Local energies for Rydberg atoms with blockade on a star with five arms

The bonds ⟨ij⟩ are 1–2, 1–3, 1–4, 1–5, 1–6. Each atom is 0 or 1 (excited, at energy δ), and bonded atoms are never both excited. Each allowed flip has amplitude −g. Enclose the lowest eigenvalue E₀ for
  (a) g = 1; δ = −3 on site 1 and −6 elsewhere
  (b) g = 1 on site 1 and 2 elsewhere; δ = 4 on site 1 and −2 elsewhere
  (c) g = 2 on site 1 and 3 elsewhere; δ = −4 on site 1 and −2 elsewhere

Bounds are rounded outwards (lower ones down, upper ones up). Percentages come from the rounded numbers as printed.

(a) No off-diagonal element is positive, so by Perron–Frobenius some ground state is nonnegative and has every symmetry. Up to the site permutations (2 3 4 5 6) and (2 3), the amplitudes (with their weights) are ψ₁ on 000000 (1), ψ₂ on 100000 (1), ψ₃ on 010000 (5), ψ₄ on 011000 (10), ψ₅ on 011100 (10), ψ₆ on 011110 (5), ψ₇ on 011111 (1). The weight w counts the configurations that share an amplitude. H is symmetric for the squared norm Σ wψ², and ⟨H⟩ = Σ wψ(Hψ)/Σ wψ². On the amplitudes, H acts as
  (Hψ)₁ = −ψ₂ − 5ψ₃
  (Hψ)₂ = −ψ₁ − 3ψ₂
  (Hψ)₃ = −ψ₁ − 6ψ₃ − 4ψ₄
  (Hψ)₄ = −2ψ₃ − 12ψ₄ − 3ψ₅
  (Hψ)₅ = −3ψ₄ − 18ψ₅ − 2ψ₆
  (Hψ)₆ = −4ψ₅ − 24ψ₆ − ψ₇
  (Hψ)₇ = −5ψ₆ − 30ψ₇
The row sums are −6, −4, −11, −17, −23, −29, −35, so E₀ ≥ −35 (Gershgorin).

For any positive ψ, the lowest level is a weighted average of the entry-by-entry ratios Hψ/ψ, as the overlap of ψ with that nonnegative ground state shows. So the least ratio is a lower bound (Barta), while ⟨H⟩ is an upper bound. ψ = (1, 1, 1, 1, 1, 1, 3) gives Hψ = (−6, −4, −11, −17, −23, −31, −95), with ratios of about −6, −4, −11, −17, −23, −31, −31.67. The least gives E₀ ≥ −95/3 ≥ −31.6667, and ⟨H⟩ = (−6 − 4 − 55 − 170 − 230 − 155 − 285)/(1 + 1 + 5 + 10 + 10 + 5 + 9) = −905/41 ≤ −22.0731.

ψ = (1, 1, 1, 1, 1, 3, 16) gives Hψ = (−6, −4, −11, −17, −27, −92, −495), with ratios of about −6, −4, −11, −17, −27, −30.67, −30.94. The least gives E₀ ≥ −495/16 = −30.9375, and ⟨H⟩ = (−6 − 4 − 55 − 170 − 270 − 1380 − 7920)/(1 + 1 + 5 + 10 + 10 + 45 + 256) = −9805/328 ≤ −29.8932.

ψ = (1, 1, 1, 1, 2, 11, 67) gives Hψ = (−6, −4, −11, −20, −61, −339, −2065), with ratios of about −6, −4, −11, −20, −30.5, −30.82, −30.82. The least gives E₀ ≥ −2065/67 ≥ −30.8209, and ⟨H⟩ = (−6 − 4 − 55 − 200 − 1220 − 18645 − 138355)/(1 + 1 + 5 + 10 + 40 + 605 + 4489) ≤ −30.7678.

Hence −30.8209 ≤ E₀ ≤ −30.7678, a gap of 6.9% of the trial energy's depth below the best unsymmetrized configuration (at −30). Numerically (uncertified) E₀ ≈ −30.8114, so the upper bound has 82% of the slack.

(b) Now
  (Hψ)₁ = −ψ₂ − 10ψ₃
  (Hψ)₂ = −ψ₁ + 4ψ₂
  (Hψ)₃ = −2ψ₁ − 2ψ₃ − 8ψ₄
  (Hψ)₄ = −4ψ₃ − 4ψ₄ − 6ψ₅
  (Hψ)₅ = −6ψ₄ − 6ψ₅ − 4ψ₆
  (Hψ)₆ = −8ψ₅ − 8ψ₆ − 2ψ₇
  (Hψ)₇ = −10ψ₆ − 10ψ₇
The row sums are −11, 3, −12, −14, −16, −18, −20, so E₀ ≥ −20.

ψ = (2, 1, 2, 2, 3, 4, 6) gives Hψ = (−21, 2, −24, −34, −46, −68, −100), with ratios of about −10.5, 2, −12, −17, −15.33, −17, −16.67. The least gives E₀ ≥ −17, and ⟨H⟩ = (−42 + 2 − 240 − 680 − 1380 − 1360 − 600)/(4 + 1 + 20 + 40 + 90 + 80 + 36) = −4300/271 ≤ −15.8671.

ψ = (2, 1, 3, 4, 6, 9, 14) gives Hψ = (−31, 2, −42, −64, −96, −148, −230), with ratios of about −15.5, 2, −14, −16, −16, −16.44, −16.43. The least gives E₀ ≥ −148/9 ≥ −16.4445, and ⟨H⟩ = (−62 + 2 − 630 − 2560 − 5760 − 6660 − 3220)/(4 + 1 + 45 + 160 + 360 + 405 + 196) ≤ −16.1315.

ψ = (9, 1, 14, 22, 35, 56, 90) gives Hψ = (−141, −5, −222, −354, −566, −908, −1460), with ratios of about −15.67, −5, −15.86, −16.09, −16.17, −16.21, −16.22. The least gives E₀ ≥ −146/9 ≥ −16.2223, and ⟨H⟩ = (−1269 − 5 − 15540 − 77880 − 198100 − 254240 − 131400)/(81 + 1 + 980 + 4840 + 12250 + 15680 + 8100) ≤ −16.1793.

Hence −16.2223 ≤ E₀ ≤ −16.1793, a gap of 0.70% of the trial energy's depth below the best unsymmetrized configuration (at −10). Numerically E₀ ≈ −16.1804, so the lower bound has 97% of the slack.

(c) Now
  (Hψ)₁ = −2ψ₂ − 15ψ₃
  (Hψ)₂ = −2ψ₁ − 4ψ₂
  (Hψ)₃ = −3ψ₁ − 2ψ₃ − 12ψ₄
  (Hψ)₄ = −6ψ₃ − 4ψ₄ − 9ψ₅
  (Hψ)₅ = −9ψ₄ − 6ψ₅ − 6ψ₆
  (Hψ)₆ = −12ψ₅ − 8ψ₆ − 3ψ₇
  (Hψ)₇ = −15ψ₆ − 10ψ₇
The row sums are −17, −6, −17, −19, −21, −23, −25, so E₀ ≥ −25.

ψ = (3, 1, 3, 3, 4, 5, 6) gives Hψ = (−47, −10, −51, −66, −81, −106, −135), with ratios of about −15.67, −10, −17, −22, −20.25, −21.2, −22.5. The least gives E₀ ≥ −45/2 = −22.5, and ⟨H⟩ = (−141 − 10 − 765 − 1980 − 3240 − 2650 − 810)/(9 + 1 + 45 + 90 + 160 + 125 + 36) = −4798/233 ≤ −20.5922.

ψ = (4, 1, 5, 6, 8, 11, 15) gives Hψ = (−77, −12, −94, −126, −168, −229, −315), with ratios of about −19.25, −12, −18.8, −21, −21, −20.82, −21. The least gives E₀ ≥ −21, and ⟨H⟩ = (−308 − 12 − 2350 − 7560 − 13440 − 12595 − 4725)/(16 + 1 + 125 + 360 + 640 + 605 + 225) ≤ −20.7860.

ψ = (14, 2, 19, 26, 36, 50, 70) gives Hψ = (−289, −36, −392, −542, −750, −1042, −1450), with ratios of about −20.64, −18, −20.63, −20.85, −20.83, −20.84, −20.71. The least gives E₀ ≥ −271/13 ≥ −20.8462, and ⟨H⟩ = (−4046 − 72 − 37240 − 140920 − 270000 − 260500 − 101500)/(196 + 4 + 1805 + 6760 + 12960 + 12500 + 4900) ≤ −20.8122.

Hence −20.8462 ≤ E₀ ≤ −20.8122, a gap of 0.31% of the trial energy's depth below the best unsymmetrized configuration (at −10). Numerically E₀ ≈ −20.8125, so the lower bound has over 99% of the slack.